Conditions for an energy difference from 2-RDM bounds: 8 electrons in 7 orbitals of alanine with its C4–O5 bond stretched to 2.10 Å

Alanine (C₃H₇NO₂, SMILES CC(N)C(=O)O, with its heavy atoms numbered from the left), with its C4–O5 bond stretched from 1.20 to 2.10 Å. Bond lengths in Å: C4–O6 1.34. We keep 8 electrons in 7 atom-centred combinations of RHF/6-31G orbitals, and freeze the other 40. They are 1 = sp(C4→O6), 2 = sp(O6→C4), 3 = sp(C4→O5), 4 = p(O5→C4), 5 = p(O5), 6 = p′(O5), 7 = p(C4).

H = Σ h_pq E_pq + ½ Σ (pq|rs)(E_pq E_rs − δ_qr E_ps), where E_pq = a_p†a_q + b_p†b_q, and a and b annihilate up and down electrons. Our bounds are for this finite model, defined by these rounded integrals, with h_pq = h_qp, (pq|rs) = (qp|rs) = (rs|pq) and all others zero. Repulsion integrals under 2 were replaced by their mean field. All energies are in millihartree.
h11 = −2949, h22 = −2998, h33 = −3203, h44 = −3795, h55 = −3694, h66 = −3698, h77 = −2714, h12 = −584, h13 = −125, h14 = 20, h15 = −2, h16 = −1, h23 = −96, h24 = −8, h26 = 1, h27 = −1, h34 = −53, h35 = −4, h45 = −4, h47 = −1, h57 = 1, h67 = 3
(11|11) = 783, (11|22) = 550, (11|33) = 582, (11|44) = 252, (11|55) = 232, (11|66) = 230, (11|77) = 592, (22|22) = 1063, (22|33) = 364, (22|44) = 197, (22|55) = 184, (22|66) = 183, (22|77) = 454, (33|33) = 714, (33|44) = 334, (33|55) = 302, (33|66) = 302, (33|77) = 551, (44|44) = 797, (44|55) = 707, (44|66) = 709, (44|77) = 250, (55|55) = 775, (55|66) = 700, (55|77) = 231, (66|66) = 780, (66|77) = 232, (77|77) = 580
(12|12) = 17, (13|13) = 56, (17|17) = 47, (23|23) = 6, (27|27) = 9, (34|34) = 7, (37|37) = 75, (45|45) = 40, (46|46) = 40, (56|56) = 39
(11|12) = 33, (11|13) = 33, (11|14) = 8, (11|15) = −11, (11|23) = 3, (11|34) = −6, (11|67) = −8, (22|12) = 13, (22|13) = 43, (22|14) = 7, (22|15) = −7, (22|23) = −47, (22|24) = −6, (22|34) = −3, (22|35) = 2, (22|45) = 2, (22|67) = −6, (33|12) = −3, (33|13) = −5, (33|14) = −4, (33|15) = −2, (33|23) = 22, (33|25) = −2, (33|34) = 4, (33|67) = −2, (44|12) = −2, (44|13) = −9, (44|14) = −4, (44|15) = −2, (44|23) = 9, (44|25) = 5, (44|34) = −25, (44|67) = −4, (55|12) = −2, (55|13) = −7, (55|14) = −3, (55|15) = −2, (55|23) = 8, (55|25) = 6, (55|34) = −23, (55|67) = −5, (66|12) = −2, (66|13) = −7, (66|14) = −3, (66|15) = −2, (66|23) = 8, (66|25) = 5, (66|34) = −23, (66|67) = −6, (77|12) = 4, (77|13) = 11, (77|14) = 4, (77|15) = −6, (77|23) = 6, (77|67) = −6
(12|13) = 10, (13|15) = −2, (13|23) = −9, (13|34) = −3, (13|35) = 3, (13|45) = 4, (17|27) = −3, (17|37) = 27, (17|47) = 2, (36|37) = 3, (36|46) = −2, (37|46) = 5, (37|47) = 2

Let Δ be the energy of the lowest doublet with 7 electrons less that of the lowest singlet with 8, which is an ionization energy within these orbitals. The difference of two lower bounds only estimates Δ. A rigorous window takes each lower bound against the other state's upper bound, so its width is the sum of the two gaps. Which conditions narrow it? The variational 2-RDM (two-electron reduced density matrix) lower bound, or bootstrap, is a semidefinite program. Its unknowns are the one- and two-body moments (expectation values), and it minimizes ⟨H⟩ under conditions that the true state meets. The moments that it finds, the minimizer, need not be those of any state. They can be taken real, and averaged over spin rotations. For an open shell, averaging over rotations makes the program smaller but the bound weaker. We start with the sum rules ⟨N⟩ = 8, ⟨E_pq N⟩ = 8⟨E_pq⟩ and ⟨S²⟩ = 0 for the singlet, or ⟨N⟩ = 7, ⟨E_pq N⟩ = 7⟨E_pq⟩ and ⟨S²⟩ = ¾ for the doublet, and with ⟨O†O⟩ ≥ 0 for every O that removes two electrons (the P condition), adds two (Q) or moves one (G). At each step we try further conditions, going on to larger ones, up to a limit, if none gains much. We shortlist them by their results, and from that list keep for both states the cheapest that narrows the window at least two thirds as much as the best. Where a cost differs between the states we give the larger.

For orbital 1, say, α1 = a1†a1, β1 = b1†b1, α1′ = 1 − α1, n1 = E11, m1 = 2 − n1, q1 = n1 − 1, S1 is its spin, and z1, s1 and d1 project on zero, single and double occupation. Numbers are computed in floating point unless they are called proved. Proved bounds are rounded outwards. Unproved energies and gains can be off by 1 in their last digit, as we round them so that they add up. Working uses the printed numbers, an expectation value given without working uses the unrounded moments, and a 0 may be a small number rounded.

The upper bounds come from trial states. Their main configurations are given as the number of electrons in each orbital, with their weights rounded down.
With 8 electrons, the lowest singlet eigenvector is at −16931.454, with 1120220 19.8%, 1111220 15.2%, 0220220 14.9%, 1111211 11.7%, 0211220 9.7%, 0211211 8.0%.
With 7 electrons, the lowest doublet eigenvector is at −16585.274, with 1111120 41.2%, 0211120 23.9%, 2011120 9.2%, 1120120 6.9%, 0220120 4.5%, 1102120 3.9%.
They put Δ at 346.180.

Step 1. P, Q and G leave gaps of 21.193 and 18.679. So the difference of the two lower bounds has an error of +2.514, and the window on Δ has width 39.872.

We look at the singlet. We show a few of the moments, rounded, in units of 10⁻³. We mostly pick ones that differ a lot from the trial state's, or that a test below depends on.
moment | meaning | trial state | minimizer
s3 | sp(C4→O5) singly occupied | 509 | 580
S3·S4 | spin correlation of sp(C4→O5) and p(O5→C4) | −365 | −422
S3·S7 | spin correlation of sp(C4→O5) and p(C4) | 40 | 55
S6·S7 | spin correlation of p′(O5) and p(C4) | −203 | −227
E73² | a pair from sp(C4→O5) to p(C4) | −87 | −121
E43m3 | an electron from sp(C4→O5) to p(O5→C4), times holes in sp(C4→O5) | 216 | 169
E71E73 | electrons from sp(C4→O6) to p(C4) and from sp(C4→O5) to p(C4) | −5 | −30
Against the trial state, the minimizer changes the terms of H that move no electrons by −29.97. Among the others, it saves most on moving a pair from sp(C4→O5) to p(C4) (−2.55), then two electrons from sp(C4→O6) and sp(C4→O5) to p(C4) (−1.36), then an electron from sp(C4→O6) to sp(C4→O5) (−0.98).

To find the numbered tests, we scan thousands of simple inequalities at the minimizer, and pick a few that it breaks, favouring short ones with a large estimated gain. For contrast, we sometimes add one that it meets.

(1) W = S6·S7 − S3·S7 vanishes unless p(C4) has an unpaired electron. If only orbital 6 has one too, W ≥ −¾, and if only 3 has, W ≥ −¼. If both have, W is 0 in the quartet and ±½√3 in the doublets. So, rounding down, W ≥ −⅞ s7.
⟨⅞ s7 + S6·S7 − S3·S7⟩ = ⅞(312) + (−227) − 55 = −9, which is impossible. The trial state gives 11.1.

Erdahl's T2 condition is ⟨O†O + OO†⟩ ≥ 0 for any sum O of products of a creator followed by two annihilators. The three-body terms cancel.
(2) This tests the amplitude for moving an electron from sp(C4→O5) to p(O5→C4) with the T2 operators u = b3†a3a4, v = b4†a3a4 and w = b7†a4a7, writing (u,v) for ⟨u†v + vu†⟩.
(u,u) = ⟨α3β3′α4 + α3′β3α4′⟩ = ⟨½ s3 + ⅔ S3·S4⟩ = ½(580) + ⅔(−422) ≈ 8.7
(v,v) = ⟨α3α4β4′ + α3′α4′β4⟩ = ⟨½ s4 + ⅔ S3·S4⟩ = ½(574) + ⅔(−422) ≈ 5.7
(w,w) = ⟨α4α7β7′ + α4′α7′β7⟩ = ⟨½ n7 − d7 + ⅔ S4·S7⟩ = ½(340) − 14 + ⅔(−55) ≈ 119
(u,v) = ⟨b4†b3 − b4†b3α3 − b4†b3α4⟩ = ⟨−½ E43n4 + ½ E43m3⟩ = −½(182) + ½(169) = −6.5
(u,w) = ⟨a3†b7†b3a7⟩ = ⟨−⅔ S3·S7⟩ = −⅔(55) ≈ −37
(v,w) = ⟨a7†b4†b7a3⟩ = ⟨⅙ E43n7 + ⅓ E73E47⟩ = ⅙(178) + ⅓(−102) ≈ −4.3
For O = 3u + 2v + w, (O,O) = 9(8.7) + 4(5.7) + 119 + 12(−6.5) + 6(−37) + 4(−4.3) ≈ −97, which is impossible. The trial state gives 68. Mixing in 97/165 ≈ 59% of the trial state would repair it, so alone it can close at most that much of the gap.

We look at the doublet.
moment | meaning | trial state | minimizer
m6 | holes in p′(O5) | 31 | 351
s5 | p(O5) singly occupied | 997 | 785
z6 | p′(O5) empty | 2 | 6
q5m6 | excess electrons in p(O5) times holes in p′(O5) | 2 | 256
E73² | a pair from sp(C4→O5) to p(C4) | −25 | −67
Against the trial state, the minimizer changes the terms of H that move no electrons by −25.70. Among the others, it saves most on moving a pair from sp(C4→O5) to p(C4) (−3.15), then an electron from p′(O5) to p(C4) (−1.68), then two electrons from sp(C4→O6) and sp(C4→O5) to p(C4) (−1.47).

(3) X = m6 − q5, or 3 less the electrons in p(O5) and p′(O5), takes integer values, so X² ≥ X.
⟨X⟩ = ⟨m6 − q5⟩ = 351 − 210 = 141
⟨X²⟩ = ⟨1 + m6 − s5 + 2 z6 − 2 q5m6⟩ = 1000 + 351 − 785 + 2(6) − 2(256) = 66
⟨½X(X − 1)⟩ = ½(66) − ½(141) = −37.5, which is impossible. The trial state gives 1.7.

T1 is like T2, but for products of three annihilators. T2′ extends T2 by letting each of its two squares add its own single annihilators, on any of the same orbitals, to O. Braces limit O to some orbitals. Three sets in braces give the orbitals for each of O's three factors. Doublet or quartet limits O to that spin. We can ask that a few orbitals have a positive reduced density matrix, with only the electron numbers and spins that the other orbitals can complete. Its higher moments are new unknowns, shared with any other condition on those orbitals.
A condition's cost is its number of Lagrange multipliers: one for an equation or inequality, and r(r + 1)/2 for each spin block with r rows, which makes 3724 for P, Q and G. Its gain is the rise in the bound when we add it and solve again.
To search for good orbitals for a type of condition, we estimate the gains of many choices for one state, solve with up to three of the most promising, and list the best for that state. Other candidates may just take the orbitals of a numbered test. In all we solve with 24 conditions, and list 12. From a long list like this one we also drop some at random, but never the best of all for that state.
condition | cost | singlet's gain | doublet's gain | error | width
(2) alone | 1 | 0.430 | 0.000 | +2.084 | 39.442
(3) alone | 1 | 0.000 | 1.689 | +4.203 | 38.183
density matrix of {5,6} | 15 | 0.000 | 1.689 | +4.203 | 38.183
quartet T2 on {3,4,6} | 45 | 0.792 | 0.000 | +1.722 | 39.080
density matrix of {3,4,7} | 105 | 5.508 | 4.292 | +1.298 | 30.072
density matrix of {3,6,7} | 105 | 1.004 | 0.557 | +2.067 | 38.311
T2′ on {3,4,7}†{3}{4,7} | 192 | 1.607 | 0.000 | +0.907 | 38.265
(1) for every choice of orbitals | 210 | 0.148 | 0.048 | +2.414 | 39.676
(2) for every choice of orbitals | 210 | 0.430 | 0.079 | +2.163 | 39.363
T1 on {3,4,6,7} | 220 | 3.681 | 3.415 | +2.248 | 32.776
quartet T2 on {3,4,6,7} | 300 | 4.174 | 0.371 | −1.289 | 35.327
density matrices of {1,2,3}, {3,4,6} and {3,4,7} | 315 | 7.504 | 5.645 | +0.655 | 26.723
We keep the density matrix of {3,4,7}, and the gaps become 15.685 and 14.387.

Step 2. The singlet has the larger gap.
moment | meaning | trial state | minimizer
m5 | holes in p(O5) | 23 | 43
q4 | excess electrons in p(O5→C4) | −329 | −282
s3 | sp(C4→O5) singly occupied | 509 | 547
E31 | an electron from sp(C4→O6) to sp(C4→O5) | 45 | 53
E71E73 | electrons from sp(C4→O6) to p(C4) and from sp(C4→O5) to p(C4) | −5 | −42

The negative eigenvalues of the whole T1 matrix, over spin orbitals, add up to −228 in those units, with most weight on products of the orbitals 127 (14%), 123 (6%), 124 (5%) and 337 (4%). Those of T2 add up to −1299, led by 3†12 (2%), 4†37 (2%), 3†46 (2%) and 6†37 (2%).

We solve with 28 conditions, and list 10.
condition | cost | singlet's gain | doublet's gain | error | width
quartet T2 on {1,2,3} | 45 | 0.458 | 0.166 | +1.006 | 29.448
quartet T2 on {5,6,7} | 45 | 0.000 | 0.231 | +1.529 | 29.841
T2′ on {1,2} | 81 | 0.000 | 0.000 | +1.298 | 30.072
density matrix of {1,2,3} | 105 | 1.788 | 0.913 | +0.423 | 27.371
T1 on {1,2,3,7} | 220 | 1.822 | 1.467 | +0.943 | 26.783
quartet T2 on {1,2,3,4,5}†{1,3,4}{2,3,4} | 465 | 1.453 | 1.079 | +0.924 | 27.540
T2′ on {1,2,3} | 606 | 0.696 | 0.262 | +0.864 | 29.114
T1 on {1,2,3,5,7} | 875 | 3.360 | 1.732 | −0.330 | 24.980
density matrix of {1,2,3,7} | 943 | 4.895 | 3.607 | +0.010 | 21.570
quartet T2 on {1,2,3,4,7} | 1275 | 1.739 | 0.845 | +0.404 | 27.488
We keep the density matrix of {1,2,3,7}, and the gaps become 10.790 and 10.780.

Step 3. The singlet has the larger gap. The unit is now 10⁻⁴.
moment | meaning | trial state | minimizer
m5 | holes in p(O5) | 231 | 399
q4 | excess electrons in p(O5→C4) | −3289 | −2937
S3·S5 | spin correlation of sp(C4→O5) and p(O5) | −3 | −80
E31 | an electron from sp(C4→O6) to sp(C4→O5) | 454 | 544
E32 | an electron from sp(O6→C4) to sp(C4→O5) | 721 | 819

We solve with 18 conditions, and list 9.
condition | cost | singlet's gain | doublet's gain | error | width
T1 on {3,4,6,7} | 220 | 0.463 | 0.088 | −0.365 | 21.019
quartet T2 on {1,3,4,6}†{3,6,7}{4,6,7} | 300 | 0.757 | 0.000 | −0.747 | 20.813
T2′ on {3,4}†{3,4}{6,7} | 336 | 0.519 | 0.000 | −0.509 | 21.051
T2′ on {1,2,5} | 606 | 0.119 | 0.022 | −0.087 | 21.429
quartet T2 on {1,3,4,5,6} | 1275 | 0.075 | 2.318 | +2.253 | 19.177
T2′ on {3,4,6,7}†{3,6,7}{4,6,7} | 2380 | 0.852 | 0.217 | −0.625 | 20.501
T1 on {1,2,3,4,6,7} | 2695 | 2.222 | 1.152 | −1.060 | 18.196
quartet T2 on {1,2,3,4,6}†{1,3,4,6,7}{2,3,4,6,7} | 2850 | 1.215 | 0.530 | −0.675 | 19.825
T1 on {2,3,4}{1,3,4,7}{1,2,4,5,6,7} | 3487 | 3.172 | 2.941 | −0.221 | 15.457
We keep T1 on {2,3,4}{1,3,4,7}{1,2,4,5,6,7}, and the gaps become 7.618 and 7.839. The window is narrower, but the two errors cancel less well than before.

Step 4. The doublet has the larger gap.
moment | meaning | trial state | minimizer
m6 | holes in p′(O5) | 313 | 3831
q5 | excess electrons in p(O5) | 10 | 3292
s5 | p(O5) singly occupied | 9968 | 6624
E32 | an electron from sp(O6→C4) to sp(C4→O5) | 1406 | 1494
E51 | an electron from sp(C4→O6) to p(O5) | 257 | 632

We solve with 12 conditions, and list 5.
condition | cost | singlet's gain | doublet's gain | error | width
quartet T2 on {3,4,5,6} | 300 | 0.000 | 0.784 | +0.563 | 14.673
density matrix of {3,4,5,6} | 943 | 3.803 | 4.783 | +0.759 | 6.871
T1 on {1,2,3,4,5,6} | 2695 | 0.110 | 0.927 | +0.596 | 14.420
T2′ on {3,4,5,6} | 2928 | 0.587 | 2.724 | +1.916 | 12.146
T2′ on {3,4,5,6}†{3,4}{1,3,4,5,6} | 3181 | 0.550 | 2.724 | +1.953 | 12.183
We keep the density matrix of {3,4,5,6}, and the gaps become 3.815 and 3.056. The window is narrower, but the two errors cancel less well than before.

Step 5. The singlet has the larger gap.
moment | meaning | trial state | minimizer
n7 | electrons in p(C4) | 3032 | 3295
q4 | excess electrons in p(O5→C4) | −3289 | −3041
S6·S7 | spin correlation of p′(O5) and p(C4) | −2029 | −2209
E15 | an electron from p(O5) to sp(C4→O6) | 762 | 958
E76 | an electron from p′(O5) to p(C4) | 5370 | 5605

(4) An odd number of electrons in sp(C4→O6), sp(O6→C4) and p(O5) leaves a net spin. With Y = q1 + q2 − m5 + 1 and T = S1 + S2 + S5, Y + 2Tz is odd, so its square is at least 1, and averaging over rotations gives 3Y² + 4T² ≥ 3.
⟨Y²⟩ = ⟨3 + 2 q1 + 2 q2 − m5 − s1 − s2 + 2 z5 + 2 q1q2 − 2 q1m5 − 2 q2m5⟩ = 30000 + 2(−2692) + 2(2635) − 323 − 5282 − 5349 + 2(108) + 2(−4567) − 2(−28) − 2(106) = 9858
⟨T²⟩ = ⟨¾ s1 + ¾ s2 + ¾ s5 + 2 S1·S2 + 2 S1·S5 + 2 S2·S5⟩ = ¾(5282) + ¾(5349) + ¾(106) + 2(−3901) + 2(−37) + 2(−27) ≈ 123
⟨3Y² + 4T² − 3⟩ = 3(9858) + 4(123) − 30000 = 66, so it holds. The trial state gives 137.

We solve with 17 conditions, and list 8.
condition | cost | singlet's gain | doublet's gain | error | width
(4) alone | 1 | 0.000 | 0.000 | +0.759 | 6.871
T2′ on {4,6,7} | 606 | 0.041 | 0.036 | +0.754 | 6.794
T1 on {1,3,4,6,7} | 875 | 0.147 | 0.107 | +0.719 | 6.617
density matrix of {3,4,6,7} | 943 | 0.857 | 0.446 | +0.348 | 5.568
quartet T2 on {1,2,3,4,6,7}†{2,4,6}{1,3,4,6,7} | 2628 | 0.294 | 0.053 | +0.518 | 6.524
T2′ on {3,4,6,7} | 2928 | 0.238 | 0.126 | +0.647 | 6.507
all of T1 | 6958 | 0.696 | 0.516 | +0.579 | 5.659
T2′ on {1,3,4,6,7}†{3,4,7}{2,3,4,6,7} | 7938 | 0.470 | 0.161 | +0.450 | 6.240
We keep the density matrix of {3,4,6,7}, and the gaps become 2.958 and 2.610.

Step 6. The singlet has the larger gap.
moment | meaning | trial state | minimizer
m5 | holes in p(O5) | 231 | 324
q4 | excess electrons in p(O5→C4) | −3289 | −3150
S2·S4 | spin correlation of sp(O6→C4) and p(O5→C4) | −4 | 18
E15 | an electron from p(O5) to sp(C4→O6) | 762 | 1002
E31 | an electron from sp(C4→O6) to sp(C4→O5) | 454 | 490

We solve with 7 conditions, and list 4.
condition | cost | singlet's gain | doublet's gain | error | width
T2′ on {1,2,5} | 606 | 0.020 | 0.007 | +0.335 | 5.541
density matrix of {1,2,4,5} | 943 | 0.497 | 0.503 | +0.354 | 4.568
all of T1 | 6958 | 0.388 | 0.366 | +0.326 | 4.814
T2′ on {1,2,3,4,5}†{1,2,5}{1,2,3,4} | 7140 | 0.453 | 0.663 | +0.558 | 4.452
We keep the density matrix of {1,2,4,5}, and the gaps become 2.461 and 2.107.

For comparison, P, Q and G would leave 8.510 and 8.203 with all of T1 at a cost of 6958, or 2.572 and 1.872 with all of T2′ at a cost of 74781.

For the member of the multiplet with Sz = S, which S₊ annihilates, instead of the average over rotations, P, Q and G alone would cost 10675 and leave an energy gap of 10.116 for the doublet.

For the conditions that we kept, the Lagrange multipliers write H as a constant plus terms with nonnegative expectation values (a sum-of-squares certificate, too long to print). Rounding them and the trial states, checking in exact arithmetic and rounding the result outwards proves −16933.916 ≤ E(singlet) ≤ −16931.454 and −16587.382 ≤ E(doublet) ≤ −16585.273.
So 344.072 ≤ Δ ≤ 348.643.